Li₃He¹⁰⁺ as a puckered square: a lower bound from the local energy, built term by term

An electron moves around these fixed nuclei, with positions (x, y, z) in bohr:
  1: charge 2 at (0.473, 0, 0.154)
  2: charge 3 at (0.083, 0.39, −0.1)
  3: charge 3 at (0.083, −0.39, −0.1)
  4: charge 3 at (−0.307, 0, 0.154)
E is the ground-state energy. In atomic units, without the constant repulsion between the nuclei, H = −∇²/2 + V, where V is the sum over the nuclei of −(charge)/(distance from the nucleus). Write Δ for ∇².
A variational calculation with many Gaussians gives E ≈ −19.07 (computed). The task is to prove a lower bound without a basis set.

Terms that are alike share a coefficient, and are written as sums:
  Σ is over all the nuclei
  Σ_A is over nucleus 1
  Σ_B is over nuclei 2 and 3
  Σ_C is over nucleus 4
  Σ_K is over the pairs (1, 2) and (1, 3), 0.61 apart
  Σ_L is over the pairs (2, 4) and (3, 4), 0.61 apart
  Σ_M is over the pair (1, 4), 0.78 apart
  Σ_N is over the pair (2, 3), 0.78 apart
Inside a sum, a is the electron's distance from the first nucleus and b from the second. So |∇a| = 1 and Δa = 2/a, and c = ∇a·∇b is the cosine of the angle between the directions to the two nuclei. Also r² = x² + y² + z².

The local energy of φ = exp(−S) is
  W = Hφ/φ = V + ΔS/2 − |∇S|²/2.
For any state ψ, integration by parts gives ⟨ψ|H − W|ψ⟩ = ∫|∇ψ − ψ∇φ/φ|²/2 ≥ 0, so E ≥ inf W (Barta's inequality). Here S must be finite inside the region. It may have cusps, but no kink across a surface, which would add a delta function to W. W is concave in the coefficients of S, so optimizing them is a convex problem with one constraint for each configuration, and only a few constraints are active. Adding a multiple of f to S changes W at the rate Δf/2 − ∇S·∇f. It can raise the best bound by at most its coefficient times the sum of these rates, weighted by the active constraints' Lagrange multipliers. Limits are for ε → 0⁺. Where W diverges, the constraint is that its leading coefficient is not negative, and the rates are those of that coefficient. The rates use the printed coefficients. Multipliers and optimized values are only computed. The multipliers add up to 1, apart from those where W diverges, and negligible ones are left out. “Proved” means that W ≥ the bound was verified for all configurations by interval arithmetic on boxes, with 1/r as a coordinate far away, and with each pole bounded through its coefficient. Proved bounds are rounded down, and the gaps and their percentages come from the bounds and E as printed.

Start with S = α Σ_A(a) + β Σ_B(a) + γ Σ_C(a), a product of orbitals on all the nuclei. W's poles at the nuclei must not be negative, so α ≥ 2, β ≥ 3 and γ ≥ 3. But far away all the ∇a are parallel, so |∇S|² tends to at least 121, and the best bound is only −121/2. S needs each cusp only near its own nucleus.

Each new term comes from a scan of simple ones, with additive constants sized from the variational calculation. Every candidate in turn is added, with all the coefficients roughly optimized, and one is picked by how close its bound comes to the computed E, with a penalty for a long formula. The other candidates shown are sampled afterwards, favouring those that gain, but leaving out any that beat it or nearly tie. Pairs of the candidates shown are tried too, though some may be skipped. A pair is kept only if it looks clearly better than those tried that include the term picked and have no tiny coefficient. The search also tries dropping a term that it added earlier, or changing any additive constant in it. These tries are reported only when they are adopted.

Round 1. About 330 candidates are tried for a term δf, including these:
  f = ln(30 Σ_A(exp(−2.5a)) + Σ_B(exp(−2.5a)) + Σ_C(exp(−2.5a))).
  f = Σ_K(ln(0.5 + ab)), Δf = Σ_K(2a/(b(0.5 + ab)) + 2b/(a(0.5 + ab)) + 2c/(0.5 + ab) − a²/(0.5 + ab)² − b²/(0.5 + ab)² − 2abc/(0.5 + ab)²).
  f = Σ_K(ln(a² + b²)), Δf = Σ_K(12/(a² + b²) − 4a²/(a² + b²)² − 4b²/(a² + b²)² − 8abc/(a² + b²)²).
  f = ln(0.5 Σ_A(exp(−2.5a)) + Σ_B(exp(−2.5a)) + Σ_C(exp(−2.5a))).
With all the coefficients optimized again:
  f | best δ | bound
  ln(30 Σ_A(exp(−2.5a)) + Σ_B(exp(−2.5a)) + Σ_C(exp(−2.5a))) | −9.2 | −25.7
  Σ_K(ln(0.5 + ab)) | 2.5 | −33.2
  Σ_K(ln(a² + b²)) | no gain (meaning under about 1% of what is left to gain)
  ln(0.5 Σ_A(exp(−2.5a)) + Σ_B(exp(−2.5a)) + Σ_C(exp(−2.5a))) | −1.7 | −19.6
Keep ln(0.5 Σ_A(exp(−2.5a)) + Σ_B(exp(−2.5a)) + Σ_C(exp(−2.5a))), so that S = α Σ_A(a) + β Σ_B(a) + γ Σ_C(a) + δ ln(0.5 Σ_A(exp(−2.5a)) + Σ_B(exp(−2.5a)) + Σ_C(exp(−2.5a))).
With δ = −1.73, γ = 0.33, β = 0.21 and α = 0.19, E ≥ −19.62 is proved, which leaves a gap of 0.55 to the computed E.
At the optimum, the active constraints are:
  (1) (0.09, 0, 0.19), 0.38 from nucleus 1: multiplier 0.39
  (2) (−0.17, 0, −0.23), 0.41 from nucleus 4: multiplier 0.25
  (3) (0.113, 0.524, −0.161), 0.15 from nucleus 2: multiplier 0.24
  (4) (−0.48, 0, 0.17), 0.17 from nucleus 4: multiplier 0.12

Round 2. About 310 candidates are tried for a term ηf, including these:
  f = √(0.5 + r²), Δf = 3/√(0.5 + r²) − r²/((0.5 + r²)√(0.5 + r²)).
  f = ln(0.5 + r²), Δf = 6/(0.5 + r²) − 4r²/(0.5 + r²)².
  f = Σ_N(ab/(0.1 + a + b)), Δf = Σ_N(2a/(b(0.1 + a + b)) + 2b/(a(0.1 + a + b)) + 2c/(0.1 + a + b) − 2a(2 + c)/(0.1 + a + b)² − 2b(2 + c)/(0.1 + a + b)² + 4ab(1 + c)/(0.1 + a + b)³).
  f = √(0.05 + r²), Δf = 3/√(0.05 + r²) − r²/((0.05 + r²)√(0.05 + r²)).
With all the coefficients optimized again:
  f | rates at (1), (2), (3), (4) | weighted sum | best η | bound
  √(0.5 + r²) | 1.4, 0.74, −1.6, −1.3 | 0.19 | 1.6 | −19.39
  ln(0.5 + r²) | 3.7, 1.7, −4.1, −3.5 | 0.46 | 0.60 | −19.49
  Σ_N(ab/(0.1 + a + b)) | −0.12, −0.30, 0.66, −1.5 | −0.14 | −0.13 | −19.58
  √(0.05 + r²) | 2.8, 0.88, −2.8, −2.5 | 0.34 | 0.12 | −19.57
Keep √(0.5 + r²), so that S = α Σ_A(a) + β Σ_B(a) + γ Σ_C(a) + δ ln(0.5 Σ_A(exp(−2.5a)) + Σ_B(exp(−2.5a)) + Σ_C(exp(−2.5a))) + η√(0.5 + r²).
With η = 1.6, δ = −1.93, γ = −0.166, β = −0.24 and α = 0.01, E ≥ −19.41 is proved, which leaves a gap of 0.34.
At the optimum, the active constraints are:
  (1) (0.05, 0, 0.02), 0.38 from nucleus 4: multiplier 0.5
  (2) (0.11, 0.55, −0.12), 0.16 from nucleus 2: multiplier 0.21
  (3) (0.84, 0, 0.16), 0.37 from nucleus 1: multiplier 0.18
  (4) (−0.43, 0, 0.18), 0.13 from nucleus 4: multiplier 0.11

Round 3. About 300 candidates are tried for a term ζf, including these:
  f = x/√(0.5 + r²), Δf = 3r²x/((0.5 + r²)²√(0.5 + r²)) − 5x/((0.5 + r²)√(0.5 + r²)).
  f = z²/√(0.05 + r²), Δf = −7z²/((0.05 + r²)√(0.05 + r²)) + 3r²z²/((0.05 + r²)²√(0.05 + r²)) + 2/√(0.05 + r²).
  f = √(0.1 + r²), Δf = 3/√(0.1 + r²) − r²/((0.1 + r²)√(0.1 + r²)).
  f = Σ_L(1/(a² + b²)), Δf = Σ_L(−12/(a² + b²)² + 8a²/(a² + b²)³ + 8b²/(a² + b²)³ + 16abc/(a² + b²)³).
  f = ln(Σ(a)), for which, with m for the sum, ∇m = Σ((1)∇a), Δm = Σ(2/a) and Δf = Δm/m − |∇m|²/m².
With all the coefficients optimized again:
  f | rates at (1), (2), (3), (4) | weighted sum | best ζ | bound
  x/√(0.5 + r²) | −1.1, −0.75, −2.9, 5.4 | −0.64 | −0.061 | −19.37
  z²/√(0.05 + r²) | 4.2, 1.3, 0.94, 0.98 | 2.7 | 0.028 | −19.34
  √(0.1 + r²) | 4.5, −2.7, −3.7, −1.9 | 0.81 | 0.23 | −19.27
  Σ_L(1/(a² + b²)) | −48, 31, 9.6, 45 | −11 | −0.0018 | −19.38
  ln(Σ(a)) | 6.0, −4.1, −4.8, −3.4 | 0.90 | 0.11 | −19.33
Keep √(0.1 + r²), so that S = α Σ_A(a) + β Σ_B(a) + γ Σ_C(a) + δ ln(0.5 Σ_A(exp(−2.5a)) + Σ_B(exp(−2.5a)) + Σ_C(exp(−2.5a))) + η√(0.5 + r²) + ζ√(0.1 + r²).
With ζ = 0.23, η = 1.8, δ = −2.04, γ = −0.37, β = −0.457 and α = −0.026, E ≥ −19.272 is proved, which leaves a gap of 0.20.
At the optimum, the active constraints are:
  (1) (0.26, 0, −0.16), 0.38 from nucleus 1: multiplier 0.413
  (2) (0.62, 0, −0.27), 0.45 from nucleus 1: multiplier 0.31
  (3) (−0.19, 0, −0.06), 0.24 from nucleus 4: multiplier 0.14
  (4) (−0.387, 0, 0.122), 0.086 from nucleus 4: multiplier 0.13
  (5) (0.07, 0.44, −0.11), 0.053 from nucleus 2: multiplier 0.007

Round 4. About 300 candidates are tried for a term κf, including these:
  f = Σ_K((a − b)⁴), Δf = Σ_K(8(a − b)³/a − 8(a − b)³/b + 24(1 − c)(a − b)²).
  f = Σ_A(√(0.5 + a²)), Δf = Σ_A(3/√(0.5 + a²) − a²/((0.5 + a²)√(0.5 + a²))).
  f = Σ_N((a − b)²), Δf = Σ_N(12 − 4a/b − 4b/a − 4c).
  f = x²y²/(0.5 + r²)³, Δf = 2x²/(0.5 + r²)³ + 2y²/(0.5 + r²)³ − 66x²y²/(0.5 + r²)⁴ + 48r²x²y²/(0.5 + r²)⁵.
  f = Σ_A(√(0.05 + a²)), Δf = Σ_A(3/√(0.05 + a²) − a²/((0.05 + a²)√(0.05 + a²))).
With all the coefficients optimized again:
  f | rates at (1), (2), (3), (4), (5) | weighted sum | best κ | bound
  Σ_K((a − b)⁴) | 0.074, 0.61, 0.41, 0.17, −14 | 0.20 | 0.025 | −19.264
  Σ_A(√(0.5 + a²)) | 1.5, −0.31, 0.27, −2.4, −1.3 | 0.24 | 0.10 | −19.254
  Σ_N((a − b)²) | 3.3, 1.3, 2.7, 1.4, −27 | 2.1 | 0.0059 | −19.258
  x²y²/(0.5 + r²)³ | 0.32, 0.44, 0.23, 0.51, 0.49 | 0.37 | 0.093 | −19.239
  Σ_A(√(0.05 + a²)) | 2.1, −1.0, 0.082, −3.1, −2.1 | 0.15 | 0.38 | −19.234
Keep Σ_A(√(0.05 + a²)), so that S = α Σ_A(a) + β Σ_B(a) + γ Σ_C(a) + δ ln(0.5 Σ_A(exp(−2.5a)) + Σ_B(exp(−2.5a)) + Σ_C(exp(−2.5a))) + η√(0.5 + r²) + ζ√(0.1 + r²) + κ Σ_A(√(0.05 + a²)).
With κ = 0.38, ζ = 0.33, η = 1.8, δ = −2.07, γ = −0.416, β = −0.513 and α = −0.394, E ≥ −19.238 is proved, which leaves a gap of 0.17.
At the optimum, the active constraints are:
  (1) (0.25, 0, −0.12), 0.35 from nucleus 1: multiplier 0.474
  (2) (−0.4, 0, 0.07), 0.13 from nucleus 4: multiplier 0.23
  (3) (0.68, 0, −0.44), 0.63 from nucleus 1: multiplier 0.22
  (4) (−0.27, 0.08, −0.05), 0.22 from nucleus 4: multiplier 0.07
  (5) (0.07, 0.42, −0.11), 0.034 from nucleus 2: multiplier 0.006
  (6) (0.473 + ε, 0, 0.154), on nucleus 1: εW → α − 1.16δ − 2 (to three digits), multiplier 0.048

Round 5. About 290 candidates are tried for a term νf, including these:
  f = Σ_K(ln(0.5 + (a − b)²)), Δf = Σ_K(4(a − b)/(a(0.5 + (a − b)²)) − 4(a − b)/(b(0.5 + (a − b)²)) + 4(1 − c)/(0.5 + (a − b)²) + 8(a − b)²(c − 1)/(0.5 + (a − b)²)²).
  f = Σ_M(ab/(a + b)), Δf = Σ_M(2a/(b(a + b)) + 2b/(a(a + b)) + 2c/(a + b) − 2a(2 + c)/(a + b)² − 2b(2 + c)/(a + b)² + 4ab(1 + c)/(a + b)³).
  f = Σ_K((a − b)²), Δf = Σ_K(12 − 4a/b − 4b/a − 4c).
  f = Σ_N(1/(0.5 + ab)), Δf = Σ_N(−2a/(b(0.5 + ab)²) − 2b/(a(0.5 + ab)²) − 2c/(0.5 + ab)² + 2a²/(0.5 + ab)³ + 2b²/(0.5 + ab)³ + 4abc/(0.5 + ab)³).
With all the coefficients optimized again:
  f | rates at (1), (2), (3), (4), (5), (6) | weighted sum | best ν | bound
  Σ_K(ln(0.5 + (a − b)²)) | 8.8, −1.6, 2.0, −1.3, −37, −2.8 | 3.8 | 0.011 | −19.207
  Σ_M(ab/(a + b)) | 0.39, 2.4, −1.7, 0.91, −1.2, 1.0 | 0.47 | 0.027 | −19.223
  Σ_K((a − b)²) | 4.5, −0.68, 1.2, −0.49, −32, −2.4 | 1.9 | 0.015 | −19.210
  Σ_N(1/(0.5 + ab)) | −1.2, 2.6, 4.5, −0.49, −70, 0 | 0.56 | 0.012 | −19.228
Keep Σ_K(ln(0.5 + (a − b)²)), so that S = α Σ_A(a) + β Σ_B(a) + γ Σ_C(a) + δ ln(0.5 Σ_A(exp(−2.5a)) + Σ_B(exp(−2.5a)) + Σ_C(exp(−2.5a))) + η√(0.5 + r²) + ζ√(0.1 + r²) + κ Σ_A(√(0.05 + a²)) + ν Σ_K(ln(0.5 + (a − b)²)).
With ν = 0.01, κ = 0.3, ζ = 0.28, η = 1.8, δ = −2.055, γ = −0.394, β = −0.474 and α = −0.34, E ≥ −19.212 is proved, which leaves a gap of 0.14.
At the optimum, the active constraints are:
  (1) (0.04, 0.23, 0.19), 0.33 from nucleus 2: multiplier 0.514
  (2) (0.81, 0, −0.26), 0.53 from nucleus 1: multiplier 0.19
  (3) (−0.27, 0, −0.08), 0.24 from nucleus 4: multiplier 0.17
  (4) (0.07, 0.48, −0.1), 0.091 from nucleus 2: multiplier 0.12
  (5) (−0.41, 0, 0.09), 0.12 from nucleus 4: multiplier 0.006
  (6) (0.473 + ε, 0, 0.154), on nucleus 1: εW → α − 1.16δ − 2.8ν − 2 (to three digits), multiplier 0.11

Round 6. About 270 candidates are tried for a term τf, including these:
  f = Σ_M(ln(a + b)), Δf = Σ_M(2/(a(a + b)) + 2/(b(a + b)) − 2(1 + c)/(a + b)²).
  f = Σ_L((a − b)³), Δf = Σ_L(−6a²/b + 30a + 6b²/a − 30b − 12ac + 12bc).
  f = (x³ − 3xy²)/(0.1 + r²)², Δf = −36x³/(0.1 + r²)³ + 108xy²/(0.1 + r²)³ + 24r²x³/(0.1 + r²)⁴ − 72r²xy²/(0.1 + r²)⁴.
  f = z²/(0.1 + r²)², Δf = 2/(0.1 + r²)² − 28z²/(0.1 + r²)³ + 24r²z²/(0.1 + r²)⁴.
  f = Σ_L((a − b)²/(a + b)²), Δf = Σ_L(4(a − b)/(a(a + b)²) − 4(a − b)/(b(a + b)²) + 4(1 − c)/(a + b)² − 4(a − b)²/(a(a + b)³) − 4(a − b)²/(b(a + b)³) + 12(1 + c)(a − b)²/(a + b)⁴).
  f = Σ_N((a − b)⁴), Δf = Σ_N(8(a − b)³/a − 8(a − b)³/b + 24(1 − c)(a − b)²).
With all the coefficients optimized again:
  f | rates at (1), (2), (3), (4), (5), (6) | weighted sum | best τ | bound
  Σ_M(ln(a + b)) | 2.46, −4.49, 0.0456, −3.89, −0.983, 1.28 | 0.087 | no gain
  Σ_L((a − b)³) | −0.19, 0.23, 3.3, 7.0, −6.1, 0 | 1.3 | 0.011 | −19.200
  (x³ − 3xy²)/(0.1 + r²)² | 12, −4.2, 46, 7.1, 40, 0 | 14 | 0.00018 | −19.205
  z²/(0.1 + r²)² | −24, 1.4, 13, 8.4, 16, 0 | −8.8 | no gain
  Σ_L((a − b)²/(a + b)²) | 4.9, 0.36, 5.3, −12, −8.5, 0 | 2.0 | 0.0018 | −19.204
  Σ_N((a − b)⁴) | 1.2, 0, 0, −19, 0, 0 | −1.7 | −0.027 | −19.183
Keep Σ_N((a − b)⁴), so that S = α Σ_A(a) + β Σ_B(a) + γ Σ_C(a) + δ ln(0.5 Σ_A(exp(−2.5a)) + Σ_B(exp(−2.5a)) + Σ_C(exp(−2.5a))) + η√(0.5 + r²) + ζ√(0.1 + r²) + κ Σ_A(√(0.05 + a²)) + ν Σ_K(ln(0.5 + (a − b)²)) + τ Σ_N((a − b)⁴).
With τ = −0.03, ν = 0.02, κ = 0.24, ζ = 0.2, η = 1.72, δ = −1.996, γ = −0.284, β = −0.41 and α = −0.253, E ≥ −19.187 is proved, which leaves a gap of 0.12.

In all, S = −0.253 Σ_A(a) − 0.41 Σ_B(a) − 0.284 Σ_C(a) − 1.996 ln(0.5 Σ_A(exp(−2.5a)) + Σ_B(exp(−2.5a)) + Σ_C(exp(−2.5a))) + 1.72√(0.5 + r²) + 0.2√(0.1 + r²) + 0.24 Σ_A(√(0.05 + a²)) + 0.02 Σ_K(ln(0.5 + (a − b)²)) − 0.03 Σ_N((a − b)⁴)
gives E ≥ −19.187. The gap is 0.61% of the binding energy, −E.